An atom without the Pauli principle: 19 bosons around a charge 38

In atomic units and in the continuum, 19 bosons of unit mass around a fixed charge 38 have H = Σ (pᵢ²/2 − 38/rᵢ) + Σ 1/rᵢⱼ, with 171 pairs. Bound the lowest energy E.

Final and intermediate bounds are rounded outwards (lower ones down, upper ones up), with their coefficients rounded in the safe direction. Gaps and percentages come from the printed numbers.

1. No repulsion. All 19 can be in 1s, so E ≥ −19·38²/2 = −13718.

2. Pair projections. Let Pᵢ project particle i on e^(−38r), outside which its energy is at least −361/2. Two particles in e^(−38r) have ⟨r₁₂⟩ = 35/608, so by Cauchy–Schwarz 1/rᵢⱼ ≥ (608/35)PᵢPⱼ. With n = Σ Pᵢ,
H ≥ −6859/2 − 1083n/2 + (304/35)n(n − 1).
Raising n lowers this while n < 1995/64, so the worst n is 19: E ≥ −6859/2 − 20577/2 + 103968/35 = −376162/35 ≥ −10748.

3. Hulthén screening. With v = δ/(e^(δr) − 1), 19 bosons in the potential −38v have at least S = −(19/2)(38 − δ/2)² = −13718 + 361δ − 19δ²/8. A cloud with potential Q(1/r − v) turns p²/2 − 38/r into Q/38 of the screened operator plus 1 − Q/38 of the bare one, and each is filled separately. The kernel w = 1/r − v has a positive Fourier transform (Mathieu's inequality), and w(0) = δ/2. So the w-energy of 19 unit charges and a central −Q, self-energies included, isn't negative: Σ 1/rᵢⱼ ≥ QΣ w(rᵢ) − (19 + Q²)δ/4. Here and below, the rows show the best Q from a scan of integers, and a few others.
Q = 9: E ≥ (9/38)S − (29/38)·13718 − (19/4 + 81/4)δ ≥ −13718 + 60.5δ − 0.5625δ², at least −12092 for δ = 54.
Q = 13: E ≥ (13/38)S − (25/38)·13718 − (19/4 + 169/4)δ ≥ −13718 + 76.5δ − 0.8125δ², at least −11918 for δ = 47.
Q = 19: E ≥ (1/2)S − (1/2)·13718 − (19/4 + 361/4)δ ≥ −13718 + 85.5δ − 1.188δ², at least −12180 for δ = 36.

4. Onsager's inequality with a fitted potential. The kernel (1 − e^(−μr))/r < 1/r is positive definite, and completing its square about a potential u(r)/r with u(0) = 0 gives Σ 1/rᵢⱼ ≥ Σ u(rᵢ)/rᵢ − ½∫(u′² + u″²/μ²)dr − 19μ/2. Choose a positive orbital φ with the cusp 38, and read off the Φ = u/r that makes it the ground state of p²/2 − 38/r + Φ. The rows are at and near φ's optimized power.
For φ = y^0.3·e^(−30.8r) with y = 1/(1 + 24r), the level is −474.32 and Φ = 394.56y + 112.32y². Then u′ = 282.24y² + 224.64y³, u″ = −24(564.48y³ + 673.92y⁴) and dr = −dy/(24y²), so
∫u′² = (282.24²/3 + 282.24·112.32 + 0.8·112.32²)/24 ≤ 2848, ∫u″² = 24·(0.8·282.24² + 4·282.24·112.32 + 36·112.32²/7) ≤ 6130000,
and μ = 90 gives E ≥ −19·474.32 − 2848/2 − 6130000/(2·90²) − 855 ≥ −11670.
For φ = y^0.7·e^(−28.2r) with y = 1/(1 + 14r), the level is −397.62 and Φ = 413.56y + 116.62y². Then u′ = 296.94y² + 233.24y³, u″ = −14(593.88y³ + 699.72y⁴) and dr = −dy/(14y²), so
∫u′² = (296.94²/3 + 296.94·116.62 + 0.8·116.62²)/14 ≤ 5351, ∫u″² = 14·(0.8·296.94² + 4·296.94·116.62 + 36·116.62²/7) ≤ 3906000,
and μ = 70 gives E ≥ −19·397.62 − 5351/2 − 3906000/(2·70²) − 665 ≥ −11294.
For φ = y·e^(−27r) with y = 1/(1 + 11r), the level is −364.5 and Φ = 418y + 121y². Then u′ = 297y² + 242y³, u″ = −11(594y³ + 726y⁴) and dr = −dy/(11y²), so
∫u′² = (297²/3 + 297·121 + 0.8·121²)/11 ≤ 7005, ∫u″² = 11·(0.8·297² + 4·297·121 + 36·121²/7) ≤ 3186000,
and μ = 70 gives E ≥ −19·364.5 − 7005/2 − 3186000/(2·70²) − 665 ≥ −11419.

5. A trial state. All 19 in e^(−ζr), where ⟨1/r₁₂⟩ = 5ζ/8, have ⟨H⟩ = 19ζ²/2 − 722ζ + 855ζ/8. At ζ = 259/8, E ≤ −19·(259/8)²/2 ≤ −9957.

Result: −10748 ≤ E ≤ −9957. Relative to the trial energy's rise above step 1, 3761, the gaps are 21.0% (pair projections), 52.1% (Onsager, Hulthén cloud) and 35.5% (Onsager, fitted orbital). The best product state has −10000 (uncertified), 748 above the lower bound and 43 below the upper. For the power 0.7, the terms in μ come to about 1064, or 79.6% of that bound's gap of 1337.

Second case. 19 bosons of unit mass around a fixed charge 57 have H = Σ (pᵢ²/2 − 57/rᵢ) + Σ 1/rᵢⱼ, with 171 pairs.

1. No repulsion. All 19 can be in 1s, so E ≥ −19·57²/2 = −61731/2 ≥ −30866.

2. Pair projections. Let Pᵢ project particle i on e^(−57r), outside which its energy is at least −3249/8. Two particles in e^(−57r) have ⟨r₁₂⟩ = 35/912, so by Cauchy–Schwarz 1/rᵢⱼ ≥ (912/35)PᵢPⱼ. With n = Σ Pᵢ,
H ≥ −61731/8 − 9747n/8 + (456/35)n(n − 1).
Raising n lowers this while n < 5985/128, so the worst n is 19: E ≥ −61731/8 − 185193/8 + 155952/35 ≥ −26410.

3. Onsager's inequality with a fitted potential. The kernel (1 − e^(−μr))/r < 1/r is positive definite, and completing its square about a potential u(r)/r with u(0) = 0 gives Σ 1/rᵢⱼ ≥ Σ u(rᵢ)/rᵢ − ½∫(u′² + u″²/μ²)dr − 19μ/2.
For φ = y^0.2·e^(−49.6r) with y = 1/(1 + 37r), the level is −1230.08 and Φ = 640.84y + 164.28y². Then u′ = 476.56y² + 328.56y³, u″ = −37(953.12y³ + 985.68y⁴) and dr = −dy/(37y²), so
∫u′² = (476.56²/3 + 476.56·164.28 + 0.8·164.28²)/37 ≤ 4746, ∫u″² = 37·(0.8·476.56² + 4·476.56·164.28 + 36·164.28²/7) ≤ 23450000,
and μ = 140 gives E ≥ −19·1230.08 − 4746/2 − 23450000/(2·140²) − 1330 ≥ −27673.
For φ = y^0.4·e^(−47.4r) with y = 1/(1 + 24r), the level is −1123.38 and Φ = 685.44y + 161.28y². Then u′ = 524.16y² + 322.56y³, u″ = −24(1048.32y³ + 967.68y⁴) and dr = −dy/(24y²), so
∫u′² = (524.16²/3 + 524.16·161.28 + 0.8·161.28²)/24 ≤ 8206, ∫u″² = 24·(0.8·524.16² + 4·524.16·161.28 + 36·161.28²/7) ≤ 16610000,
and μ = 120 gives E ≥ −19·1123.38 − 8206/2 − 16610000/(2·120²) − 1140 ≥ −27164.
For φ = y^0.8·e^(−46.6r) with y = 1/(1 + 13r), the level is −1085.78 and Φ = 619.84y + 121.68y². Then u′ = 498.16y² + 243.36y³, u″ = −13(996.32y³ + 730.08y⁴) and dr = −dy/(13y²), so
∫u′² = (498.16²/3 + 498.16·121.68 + 0.8·121.68²)/13 ≤ 11940, ∫u″² = 13·(0.8·498.16² + 4·498.16·121.68 + 36·121.68²/7) ≤ 6723000,
and μ = 90 gives E ≥ −19·1085.78 − 11940/2 − 6723000/(2·90²) − 855 ≥ −27870.

4. A trial state. All 19 in e^(−ζr), where ⟨1/r₁₂⟩ = 5ζ/8, have ⟨H⟩ = 19ζ²/2 − 1083ζ + 855ζ/8. At ζ = 411/8, E ≤ −19·(411/8)²/2 ≤ −25074.

Result: −26410 ≤ E ≤ −25074. Relative to the trial energy's rise above step 1, 5792, the gaps are 23.1% (pair projections) and 36.1% (Onsager, fitted orbital). The best product state has −25117 (uncertified). For the power 0.4, the terms in μ come to about 1717, or 82.2% of that bound's gap of 2090.

Third case. 19 bosons of unit mass around a fixed charge 110 have H = Σ (pᵢ²/2 − 110/rᵢ) + Σ 1/rᵢⱼ, with 171 pairs.

1. No repulsion. All 19 can be in 1s, so E ≥ −19·110²/2 = −114950.

2. Pair projections. Let Pᵢ project particle i on e^(−110r), outside which its energy is at least −3025/2. Two particles in e^(−110r) have ⟨r₁₂⟩ = 7/352, so by Cauchy–Schwarz 1/rᵢⱼ ≥ (352/7)PᵢPⱼ. With n = Σ Pᵢ,
H ≥ −57475/2 − 9075n/2 + (176/7)n(n − 1).
Raising n lowers this while n < 5775/64, so the worst n is 19: E ≥ −57475/2 − 172425/2 + 60192/7 = −744458/7 ≥ −106360.

3. Hulthén screening. With v = δ/(e^(δr) − 1), 19 bosons in the potential −110v have at least S = −(19/2)(110 − δ/2)² = −114950 + 1045δ − 19δ²/8.
Q = 9: E ≥ (9/110)S − (101/110)·114950 − (19/4 + 81/4)δ ≥ −114950 + 60.5δ − 0.1944δ², at least −110250 for δ = 160.
Q = 13: E ≥ (13/110)S − (97/110)·114950 − (19/4 + 169/4)δ ≥ −114950 + 76.5δ − 0.2807δ², at least −109750 for δ = 140.
Q = 19: E ≥ (19/110)S − (91/110)·114950 − (19/4 + 361/4)δ ≥ −114950 + 85.5δ − 0.4103δ², at least −110510 for δ = 100.

4. Onsager's inequality with a fitted potential. The kernel (1 − e^(−μr))/r < 1/r is positive definite, and completing its square about a potential u(r)/r with u(0) = 0 gives Σ 1/rᵢⱼ ≥ Σ u(rᵢ)/rᵢ − ½∫(u′² + u″²/μ²)dr − 19μ/2.
For φ = y^0.1·e^(−102.5r) with y = 1/(1 + 75r), the level is −5253.125 and Φ = 1331.25y + 309.375y². Then u′ = 1021.875y² + 618.75y³, u″ = −75(2043.75y³ + 1856.25y⁴) and dr = −dy/(75y²), so
∫u′² = (1021.875²/3 + 1021.875·309.375 + 0.8·309.375²)/75 ≤ 9878, ∫u″² = 75·(0.8·1021.875² + 4·1021.875·309.375 + 36·309.375²/7) ≤ 194500000,
and μ = 300 gives E ≥ −19·5253.125 − 9878/2 − 194500000/(2·300²) − 2850 ≥ −108680.
For φ = y^0.2·e^(−100.6r) with y = 1/(1 + 47r), the level is −5060.18 and Φ = 1387.44y + 265.08y². Then u′ = 1122.36y² + 530.16y³, u″ = −47(2244.72y³ + 1590.48y⁴) and dr = −dy/(47y²), so
∫u′² = (1122.36²/3 + 1122.36·265.08 + 0.8·265.08²)/47 ≤ 16470, ∫u″² = 47·(0.8·1122.36² + 4·1122.36·265.08 + 36·265.08²/7) ≤ 120300000,
and μ = 230 gives E ≥ −19·5060.18 − 16470/2 − 120300000/(2·230²) − 2185 ≥ −107710.
For φ = y^0.4·e^(−100r) with y = 1/(1 + 25r), the level is −5000 and Φ = 1250y + 175y². Then u′ = 1075y² + 350y³, u″ = −25(2150y³ + 1050y⁴) and dr = −dy/(25y²), so
∫u′² = (1075²/3 + 1075·175 + 0.8·175²)/25 ≤ 23920, ∫u″² = 25·(0.8·1075² + 4·1075·175 + 36·175²/7) ≤ 45870000,
and μ = 170 gives E ≥ −19·5000 − 23920/2 − 45870000/(2·170²) − 1615 ≥ −109370.

5. A trial state. All 19 in e^(−ζr), where ⟨1/r₁₂⟩ = 5ζ/8, have ⟨H⟩ = 19ζ²/2 − 2090ζ + 855ζ/8. At ζ = 835/8, E ≤ −19·(835/8)²/2 ≤ −103490.

Result: −106360 ≤ E ≤ −103490. Relative to the trial energy's rise above step 1, 11460, the gaps are 25.0% (pair projections), 54.6% (Onsager, Hulthén cloud) and 36.8% (Onsager, fitted orbital). The best product state has −103540 (uncertified). For the power 0.2, the terms in μ come to about 3320, or 78.7% of that bound's gap of 4220.